Lower bounds from spin-reflection positivity for a star with 6 arms in the Hubbard model

The seven sites have one orbital each, and the six bonds are 1–2, 1–3, 1–4, 1–5, 1–6 and 1–7. The Hamiltonian is H = −t Σ hᵢⱼ + U Σ nᵢ↑nᵢ↓, where hᵢⱼ = Σσ (c†ᵢσ cⱼσ + h.c.) hops along a bond. Here t = 1 and U = 12, so energies are in units of t.

E(M) is the lowest energy of this finite lattice model with seven electrons and Sᶻ = M, that is, with total spin at least M. We certify these energies and the spin gap.

Bounds are rounded outwards (lower ones down, upper ones up), unless marked ≈. Differences and percentages come from the printed numbers.

Sites 2, 3, 4, 5, 6 and 7 form one sublattice, against one in the other, and we start from half the difference, M = 5/2. Exchange particles and holes for the down spins, with a sign on one sublattice. A state becomes a 7×7 matrix W, indexed by the occupations a of six up electrons and b of six down holes. H acts as L(W) = TW + WT + D∘W, where T is the spinless hopping, ∘ multiplies entries, and D(a, b) = 72 − 12a·b. The cross term is minus a Gram matrix.

Replacing a Hermitian W by |W| can't raise that term and changes no other, so some lowest state has W₀ ⪰ 0 (Lieb). If W ≻ 0 and L(W) ⪰ eW, then E(5/2) tr(W₀W) = tr(W₀L(W)) ≥ e tr(W₀W). This matrix form of Barta's bound needs only 7×7 factorizations for 49 amplitudes. The one-electron levels are ±2.449 and 0 (five times). W = 1 has L(W) = 2T, so the lowest six give e ≈ 2×(−2.449) = −4.898. The best determinant found gives −0.98242 and a converged Lanczos vector −1.13174. Errors below are measured from the latter, as shares of the correlation energy between the two, 0.14932.

The matrix exp(−βT) is a projected spin-density-wave state, and multiplying its entries by exp(−gD), a Gutzwiller factor, keeps it positive. With tr W² = 1 and δ = 10⁻⁷ added to the diagonal, the largest e and the Rayleigh quotient bracket E(5/2) (a dash is below −100):

β | g = 0 | g = 0.05 | g = 0.1 | g = 0.2 | g = 0.3
0.07 | [−3.1, −0.38] | [−3.9, −0.23] | [−4.3, −0.13] | [−4.8, 0.0] | [−4.9, 0.0]
0.15 | [−1.74, −0.58] | [−2.8, −0.43] | [−3.7, −0.27] | [−4.5, 0.0] | [−4.8, 0.0]
0.2 | [−4.2, −0.60] | [−2.3, −0.53] | [−3.3, −0.35] | [−4.4, −0.1] | [−4.8, 0.0]
0.4 | [−26, 0.1] | [−3.1, −0.70] | [−2.07, −0.63] | [−3.9, −0.25] | [−4.7, 0.0]
0.7 | [–, 1.6] | [−7.4, −0.42] | [−1.41, −0.89] | [−3.5, −0.46] | [−4.7, −0.15]
1.5 | [–, 3.4] | [−9.8, 0.6] | [−3.6, −0.84] | [−3.0, −0.67] | [−5.2, −0.24]

The best lower bound here, at β = 0.7 and g = 0.1, errs by 186%, and the best upper bound, at the same point, by 162%.

After 4 Lanczos steps, W's eigenvalues begin 0.941, 0.154, 0.135, 0.135 and 0.135. With δ = 10⁻⁷ it proves −1.13176 ≤ E(5/2) ≤ −1.13174, in <0.01 s. Other sectors go the same way.

M | size of W | free electrons | E(M) ≥ | E(M) ≤ | E(M) − E(M − 1)
1/2 | 35 | −4.898 | −1.1318 | −1.1317 | –
3/2 | 21 | −4.898 | −1.1318 | −1.1317 | [−0.0001, 0.0001]
5/2 | 7 | −4.898 | −1.1318 | −1.1317 | [−0.0001, 0.0001]
7/2 | 1 | 0.000 | 0.0000 | 0.0000 | [1.1317, 1.1318]

So E(5/2) belongs to a sextet, no state lies more than 0.0001 below it, and the lowest state of higher spin is 1.1317 to 1.1318 above it, against 4.898 for free electrons.